Delsarte–Yudin bounds for 62 particles on the sphere S² with the flat-topped repulsion exp(−(r/0.6)³)

N = 62 classical particles lie on the unit sphere in ℝ³, and r is the chord between two. The energy E sums exp(−(r/0.6)³) over all 1891 pairs, and E₀ is its minimum. Particles may coincide.

Bounds are rounded outwards (lower ones down, upper ones up). Gaps and the slack on the trial come from the printed bounds, and shares of the slack are rounded so that they add up.

Write exp(−(r/0.6)³) as f(t), with t = x·y = 1 − r²/2. The zonal polynomials of S² are P₁ = t, P₂ = (3t² − 1)/2, P₃ = (5t³ − 3t)/2, P₄ = (35t⁴ − 30t² + 3)/8, P₅ = (63t⁵ − 70t³ + 15t)/8, … By the addition theorem, each structure factor S_k = 1 + (1/31) Σ_pairs P_k(t) is a sum of squares. For h = Σ c_k P_k,
E = 1922 c₀ − 31 h(1) + Σ_pairs (f − h) + 31 Σ_(k≥1) c_k S_k,
so E₀ ≥ 1922 c₀ − 31 h(1) if h ≤ f and c₁, c₂, … ≥ 0. Numerically f = 0.0812 + 0.215 P₁ + 0.276 P₂ + 0.257 P₃ + 0.181 P₄ + 0.0896 P₅ + 0.0165 P₆ − 0.0236 P₇ − 0.0342 P₈ − 0.0278 P₉ + … The negative P₇ term rules out h = f.

Linear programs find h, and interval arithmetic proves h ≤ f. The dual optimum (uncertified) gives a particle w partners at each contact point t, and its first negative S_k shows the least degree worth trying next. Up to degree 1 nothing beats h = 0 noticeably.
degree | t (w) with w ≥ 0.01 | f(t) | lower bound | next S_k ≤ −0.002 (k ≤ 30) | seconds
2 | −1 (15.2), 0.311 (45.8) | <10⁻¹², 0.001 | 0.7 | S₃ = −32 | 0.03
3 | −0.585 (30.5), 0.55 (30.5) | 4×10⁻¹², 0.019 | 18.2 | S₄ = −22 | 0.04
4 | −1 (6.8), −0.303 (31.2), 0.66 (23) | <10⁻¹², 3×10⁻⁹, 0.075 | 53.3 | S₅ = −23 | 0.05
5 | −0.786 (16.4), −0.048 (26.3), 0.701 (17.4), 1 (1) | <10⁻¹², 8×10⁻⁷, 0.118, 1 | 93.2 | S₆ = −14 | 0.08
7 | −1 (3.1), −0.657 (16.8), −0.004 (22), 0.653 (17), 1 (2.1) | <10⁻¹², <10⁻¹², 2×10⁻⁶, 0.069, 1 | 101.78 | S₉ = −0.37 | 0.06
9 | −1 (3.1), −0.655 (16.9), 0 (22), 0.655 (16.9), 1 (2.1) | <10⁻¹², <10⁻¹², 2×10⁻⁶, 0.07, 1 | 101.79 | S₁₀ = −2.5 | 0.09
12 | −0.999 (3.1), −0.663 (16.3), −0.105 (9.7), 0.069 (13.3), 0.659 (16.6), 1 (2.1) | <10⁻¹², <10⁻¹², 2×10⁻⁷, 8×10⁻⁶, 0.074, 1 | 102.19 | S₁₉ = −0.13 | 0.09
30 | −0.999 (3.1), …, −0.092 (10.4), 0.075 (12.4), 0.66 (16.5), 1 (2.1) | <10⁻¹², …, 3×10⁻⁷, 9×10⁻⁶, 0.075, 1 | 102.19 | – | 0.1

The best of 300 descents puts the particles on 20 sites, to within r = 0.02: 3 sites holding 4, 16 sites holding 3 and 1 site holding 2. Between sites t runs from −1 to 0.748. Its S_k start 0.015, 0.025, 0.014, 0.0088, 0.066, 0.76, 3.0, 16, 1.3. Its verified energy gives 102.19 ≤ E₀ ≤ 105.18. Random positions average 153.64, so the correlation energy (the amount that the upper bound saves) is 48.46. Relative to the correlation energy, the gap is 216% at degree 2, 179% at 3, 107% at 4, 25% at 5, 7.0% at 7, 7.0% at 9, 6.2% at 12 and 6.2% at 30.

A short certificate is exactly
h = 0.06905 + 0.1875 P₁ + 0.2441 P₂ + 0.2293 P₃ + 0.1619 P₄ + 0.0832 P₅ + 0.0249 P₆,
with h ≤ f proved on 28 subintervals. It has h(1) = 0.99995 against f(1) = 1, so E₀ ≥ 101.71. Its slack on the trial is 3.47. From unrounded values, the S_k supply 34.2% of that, including S₁ (2.5%), S₂ (5.5%), S₃ (2.9%), S₅ (4.9%) and S₆ (17.1%). The table shares out the rest, assigning the trial's pairs to the nearest local minimum of f − h.
t | P₁, P₂, P₃, P₄, P₅, P₆ | f | h | pairs | share of slack
−1 | −1, 1, −1, 1, −1, 1 | <10⁻¹² | −0.00005 | 96 | 2.2%
−0.657 | −0.657, 0.147, 0.277, −0.429, 0.286, 0.013 | <10⁻¹² | −0.00003 | 522 | 7.4%
−0.003 | −0.003, −0.5, 0.004, 0.375, −0.006, −0.312 | 2×10⁻⁶ | −0.00007 | 680 | 19.2%
0.653 | 0.653, 0.14, −0.283, −0.429, −0.277, 0.025 | 0.06880 | 0.06879 | 526 | 36.9%
1 | 1, 1, 1, 1, 1, 1 | 1.00000 | 0.99995 | 67 | 0.1%

The same h gives E₀ ≥ 0.034525N² − 0.499975N for every N.
N | lower | trial's sites × occupancy | upper
60 | 94.29 | 2×4 + 16×3 + 2×2 | 97.73
61 | 97.96 | 1×4 + 19×3 | 100.89
62 | 101.71 | 3×4 + 16×3 + 1×2 | 105.18
63 | 105.53 | 3×4 + 15×3 + 3×2 | 109.37
64 | 109.41 | 4×4 + 14×3 + 3×2 | 113.50

Must particles come close? If all pairs have r ≥ r₀, h ≤ f is only needed there, and degree 30 gives E ≥ 102.66 for r₀ = 0.05, E ≥ 104.58 for r₀ = 0.1 and E ≥ 110.78 for r₀ = 0.2. The last exceeds the upper bound, so every ground state has a pair with r < 0.2.